The best shape of cluster for the Hubbard model with exchange on the Union Jack lattice at n = 1

Spin-½ electrons move on an infinite two-dimensional lattice with sites A and B in each cell. Each cell's bonds, with the far end's cell offset in brackets, are of two types:
  α (half-diagonals): A–B, B–A(1,0), B–A(0,1), B–A(1,1)
  β (sides): A–A(1,0), A–A(0,1)
Coordination numbers are 8 for A, and 4 for B.

  H = Σ_bonds [−t T_ij + J S_i·S_j] + Σ_sites U d_i,

with T_ij = Σ_σ (c†_iσ c_jσ + h.c.), n_i = n_i↑ + n_i↓, d_i = n_i↑ n_i↓ and S_i the spin at i. Here t = 1, J = 2 and U = 5. There is n = 1 electron per site, and e is the ground-state energy per site.

Which of these clusters of four sites gives the highest lower bound on e? Sites are named by position, so B10 is site B of cell (1,0).
  (a) A00 B00 A11 A12
  (b) B00 A01 A02 B02
  (c) A00 A01 B01 A10
  (d) A01 A10 A11 B11
  (e) A01 B10 A11 B11
  (f) A01 B01 A10 A11
  (g) A00 B00 A01 B01
  (h) A00 B00 A01 A10
  (i) B00 A01 B01 A11

Bounds are rounded outwards (lower ones down, upper ones up). Gaps come from the printed numbers.

Averaging a ground state over the lattice's symmetries keeps its energy and gives equivalent terms equal means. So if a cluster operator h has the same total coefficient, for each type of term, as one cell of H − μ Σ n_i, then 2e − 2μ = ⟨h⟩, which is at least the lowest level λ of h over all sectors of particle number and Sᶻ. Each bound has its own best μ, and a cluster's means refer to a mixture of the lowest states of h with the right density. A cell has four α bonds and two β bonds, so with the sites numbered as listed, equal weights are:
cluster | bonds | shape | weight of a bond (α, β) | of a site (A, B)
(a) | α 12 23, β 34 | path | 2, 2 | 1/3, 1
(b) | α 12 34, β 23 | path | 2, 2 | 1/2, 1/2
(c) | α 23, β 12 14 | path | 4, 1 | 1/3, 1
(d) | α 34, β 13 23 | star | 4, 1 | 1/3, 1
(e) | α 23 34, β 13 | star | 2, 2 | 1/2, 1/2
(f) | α 12 24, β 14 34 | triangle, one dangling site | 2, 1 | 1/3, 1
(g) | α 12 23 34, β 13 | triangle, one dangling site | 4/3, 2 | 1/2, 1/2
(h) | α 12 23 24, β 13 14 | two triangles | 4/3, 1 | 1/3, 1
(i) | α 12 14 23 34, β 24 | two triangles | 1, 2 | 1/2, 1/2

Upper bounds come from trial states. Uncorrelated sites, filled at random so as to minimize just the on-site terms, have energy 0. A Hartree–Fock state (local spins up to 0.45, a net spin of 0.10 per site) gives e ≤ −1.3062. Separate strips holding 7/9 of the bonds, in matrix-product states of bond dimension 120, give e ≤ −1.4711. A gap is the distance from a lower bound to −1.4711, relative to the energy 1.4711 gained over the uncorrelated sites.

Each bound is at its best μ. N lists the particle numbers in one optimal mixture, with uncertified probabilities.
cluster | equal weights | optimized weights | gap | N | seconds
(a) | −5.4864 | −4.9565 | 237% | 4 | 0.1
(b) | −5.4870 | −5.4870 | 273% | 4 | <0.1
(c) | −6.5994 | −5.4921 | 273% | 2 (0.016), 3 (0.131), 4 (0.697), 5 (0.149), 6 (0.007) | 0.1
(d) | −5.4954 | −5.2898 | 260% | 4 | <0.1
(e) | −4.1817 | −4.0396 | 175% | 3 (0.06), 4 (0.88), 5 (0.06) | <0.1
(f) | −4.1596 | −3.0525 | 107% | 3 (0.083), 4 (0.914), others (0.003) | 0.2
(g) | −3.7947 | −3.1234 | 112% | 3 (0.01), 4 (0.98), 5 (0.01) | 0.2
(h) | −3.2453 | −2.8086 | 91% | 4 | 0.1
(i) | −3.0981 | −3.0981 | 111% | 4 | <0.1

Cluster (h) is best after optimization, while with equal weights (i) is best.

The weights of (c), at μ = 2.5, round to
  h = −4 T_23 − 2 T_12 + 8 S_2·S_3 + 4 S_1·S_2 − 0.79 d_1 + 5.79 d_2 + 5 d_3 + 0.39 n_1 − 2.89 n_2 − 2.5 n_3.
With 0, 1, 2, … electrons the lowest levels are about 0.00, −6.99, −15.981, −15.984, −15.990, −15.990, −15.990, −7.00, 0.00. The proved minimum gives e ≥ [−15.9901 + 2.5 × 2]/2 ≥ −5.4951. A separate certificate, not shown, has less rounded coefficients, and its own minimum over all particle numbers gives −5.4921.

The weights of (f), at μ = 5.24, round to
  h = −1.97 T_12 − 2.03 T_24 − 1.84 T_14 − 0.16 T_34 + 3.8 S_1·S_2 + 4.2 S_2·S_4 + 3.86 S_1·S_4 + 0.14 S_3·S_4 + 2.41 d_1 + 0.33 d_3 + 2.26 d_4 + 5 d_2 − 2.62 n_1 − 0.13 n_3 − 2.49 n_4 − 5.24 n_2.
The levels are about 0.00, −7.68, −16.42, −16.586, −16.590, −16.581, −16.36, −12.79, −10.96. The proved minimum gives e ≥ [−16.5899 + 5.24 × 2]/2 ≥ −3.0550. A separate certificate with less rounded coefficients gives −3.0525.

For (h), at μ = 3.38, h is the sum over rows of the coefficient times the average of the operators.
operators | equal share | mean at equal shares (uncertified) | optimized coefficient, rounded
T_ij on α bonds, total −4:
  T_12 | 1/3 | 0.08 | −1.33
  T_23, T_24 | 2/3 | 0.85 | −2.67
d_i on A, total 5:
  d_1 | 1/3 | 0.11 | 1.93
  d_3, d_4 | 2/3 | 0.06 | 3.07
S_i·S_j on α bonds, total 8:
  S_1·S_2 | 1/3 | 0.18 | 4.61
  S_2·S_3, S_2·S_4 | 2/3 | −0.41 | 3.39
n_i on A, total −3.38:
  n_1 | 1/3 | 1.07 | −1.94
  n_3, n_4 | 2/3 | 0.96 | −1.44
The terms that leave no choice add −2(T_13 + T_14)/2 + 5 d_2 + 4(S_1·S_3 + S_1·S_4)/2 − 3.38 n_2.
The levels are about 0.00, −5.36, −11.70, −12.365, −12.381, −11.14, −10.40, −6.68, −3.52. The proved minimum gives e ≥ [−12.3808 + 3.38 × 2]/2 = −2.8104. A separate certificate with less rounded coefficients gives −2.8086. Equal weights let ⟨T_23⟩ exceed ⟨T_12⟩ by 0.77, and the optimum brings both to about 0.77.

The gap 1.3375 of (h) splits among the terms of H by the difference of their uncertified means:
term | coefficient per site | mean in the bound | in the best trial state | part of the gap
T_ij on α bonds | −2 | 0.7698 | 0.3844 | 0.771
T_ij on β bonds | −1 | 0.6397 | 0.1100 | 0.530
d_i on A | 2.5 | 0.1073 | 0.0604 | −0.117
d_i on B | 2.5 | 0.1104 | 0.0402 | −0.176
S_i·S_j on α bonds | 4 | −0.1948 | −0.2236 | −0.115
S_i·S_j on β bonds | 2 | −0.1971 | 0.0252 | 0.445

Two shapes can share H, each adding its own λ. Pairing (h) with (i) gives −2.7982, and pairing it with (a), (b), (c), (d), (e), (f) or (g) gains nothing at this precision.

Result: −2.7982 ≤ e ≤ −1.4711, a gap of 90%. The lower bound comes from pairing (h) with (i), by a separate certificate that is not shown. The best mean-field energy found, −1.3062, is too high by 0.1649 to 1.4920.

With U and J tripled, the optimized bounds become (a) −9.7211, (b) −10.6394, (c) −10.6409, (d) −10.3208, (e) −8.0906, (f) −5.0787, (g) −5.1449, (h) −4.9998 and (i) −5.1322, so the lead is unchanged.